Bounds on the spin states of an octahedral d⁵ complex

The cluster has seven orbitals and nine electrons, with model parameters in eV:
- ion A: orbitals xz, yz, xy, z² and x²−y² at ε = −22.6, with z² and x²−y² raised by 1.5; U = 6, J = 0.8
- ligand L: orbitals z² and x²−y² at ε = 0; no interaction
Each atom has Σ εᵢnᵢ + U Σ nᵢ↑nᵢ↓, plus Kanamori's (U − 5J/2)nᵢnⱼ − 2J Sᵢ·Sⱼ + J(c†ᵢ↑c†ᵢ↓cⱼ↓cⱼ↑ + h.c.) for each pair of its orbitals. The hopping −t Σσ (c†ᵢσ cⱼσ + h.c.) has t = 1.02 for A(z²)–L(z²) and A(x²−y²)–L(x²−y²). Ligand orbitals are named after the d orbitals whose symmetry they share.

E(S) is this finite model's lowest energy with total spin S, measured from −74 eV, the rounded minimum without hopping. Which spin is lowest, and how much of the Hilbert space does a proof need?

Bounds are rounded outwards (lower ones down, upper ones up, after a tiny safety margin that can shift even round values). Unless stated otherwise, differences and percentages come from the printed numbers, and those marked ≤ are rounded up.

Write n(s) for an atom with n electrons and spin s. The atomic multiplets used below are
- A: 5(5/2) at −74; 5(3/2) at −70.9; 5(1/2) at −69.539; 6(2) at −73 and −71.5; 6(1) at −70.811 and −69.8; 6(0) at −69.211; 7(3/2) at −68.4 and −66.9; 7(1/2) at −66 and −65.093
- L: 0 for any filling

Sort the states of spin S into classes by the multiplet on each atom. If a state's parts have lengths xₖ, then ⟨H⟩ ≥ Σ fₖxₖ² − 2Σ τₖₗxₖxₗ, where fₖ is class k's atomic energy and τₖₗ, for l < k, is the norm of the hopping between two classes. So this comparison matrix's lowest eigenvalue bounds E(S) from below. H also conserves the parity of the electron count in each of {A(z²), L(z²)}, {A(x²−y²), L(x²−y²)}, A(xz), A(yz) and A(xy), so each parity sector can have its own matrix, and E(S) is at least the least of their bounds. Numerically a lowest state lies in (even, even, even, even, odd) for S = 1/2, (odd, even, odd, odd, even) for S = 3/2 and (odd, odd, odd, odd, odd) for S = 5/2. There the matrix has 20 classes for S = 1/2, 10 classes for S = 3/2 and three classes for S = 5/2, of which the table lists the main ones.

class | A L | f | τ to earlier rows, S = 1/2 | τ to earlier rows, S = 3/2 | τ to earlier rows, S = 5/2 | x² at the bound, S = 5/2 | true weight
1 | 5(5/2) 4(0) | 0 | no such state | no such state | – | 0.806 | 0.806
2 | 6(2) 3(1/2) | 1 | no such state | – | no such state | – | –
3 | 6(2) 3(1/2) | 2.5 | no such state | no such state | 1.44 to 1 | 0.189 | 0.189
4 | 5(3/2) 4(0) | 3.1 | no such state | 1.11 to 2 | no such state | – | –
5 | 6(1) 3(1/2) | 3.189 | – | no such state | no such state | – | –
6 | 6(1) 3(1/2) | 4.2 | no such state | 1.11 to 4 | no such state | – | –
7 | 5(1/2) 4(0) | 4.461 | 1.71 to 5 | no such state | no such state | – | –
8 | 6(0) 3(1/2) | 4.789 | 0.990 to 7 | no such state | no such state | – | –
9 | 7(3/2) 2(1) | 5.6 | 1.61 to 5 | no such state | no such state | – | –
10 | 7(3/2) 2(0) | 7.1 | no such state | 1.40 to 2, 1.02 to 6 | no such state | – | –
11 | 7(3/2) 2(1) | 7.1 | no such state | 0.625 to 2, 1.04 to 6 | no such state | – | –
12 | 7(1/2) 2(0) | 8 | 1.20 to 5, 0.983 to 8 | no such state | no such state | – | –
13 | 7(1/2) 2(1) | 8 | 0.492 to 5, 1.48 to 8 | no such state | no such state | – | –
14 | 7(1/2) 2(0) | 8.907 | 0.913 to 5, 0.527 to 8 | no such state | no such state | – | –
the rest | … | … | … | … | … | 0.005 | 0.005

With their entries unrounded, the whole matrices' lowest eigenvalues are at least 1.0186, 0.0185 and −0.6994. Next, keep all states below a cut in f. Alone they give an upper bound. Keeping their coupling to the rest, whose own block is replaced by floors from its comparison matrix, gives a lower bound. For S = 5/2 the cuts keep 1, 11, 14, 21 and 21 of 21 states. The last row is a verified diagonalization, and the others took 1.5 s in all.

method | E(1/2) | E(3/2) | E(5/2)
classes by charge alone | ≥ 0.680 | ≥ −0.555 | ≥ −1.138
classes by multiplet | ≥ 0.905 | ≥ 0.018 | ≥ −0.700
classes by multiplet and parity | ≥ 1.018 | ≥ 0.018 | ≥ −0.700
cut at 1 eV | ≥ 1.018 | ≥ 0.018 | [−0.700, 0.001]
cut at 3 eV | ≥ 1.018 | [0.018, 1.001] | [−0.700, −0.658]
cut at 6 eV | [1.018, 1.473] | [0.038, 0.448] | [−0.700, −0.658]
cut at 10 eV | [1.074, 1.161] | [0.089, 0.098] | [−0.700, −0.699]
cut at 16 eV | [1.107, 1.114] | [0.089, 0.098] | [−0.700, −0.699]
all states | [1.1073, 1.1074] | [0.0895, 0.0896] | [−0.6994, −0.6993]

For S = 5/2 the multiplet bound in the sector shown is tight to 10⁻⁶ eV before rounding. The ground state is a sextet, and the quartet is 788.8 to 789.0 meV higher. Given its upper bound, the rows down to classes by charge alone already exclude the other spins shown.

With every hopping scaled, the bound by multiplet and parity and a numerical eigenvector give these brackets.

factor | E(1/2) | E(3/2) | E(5/2) | width/|E(5/2)|
0.25 | [2.9656, 2.9698] | [0.93854, 0.93897] | [−0.05128, −0.05127] | ≤0.02%
0.5 | [2.440, 2.461] | [0.7527, 0.7591] | [−0.19720, −0.19719] | ≤0.01%
1.5 | [−0.637, −0.438] | [−1.098, −0.873] | [−1.37481, −1.37480] | ≤0.01%
2 | [−2.425, −2.089] | [−2.440, −2.010] | [−2.14844, −2.14843] | ≤0.01%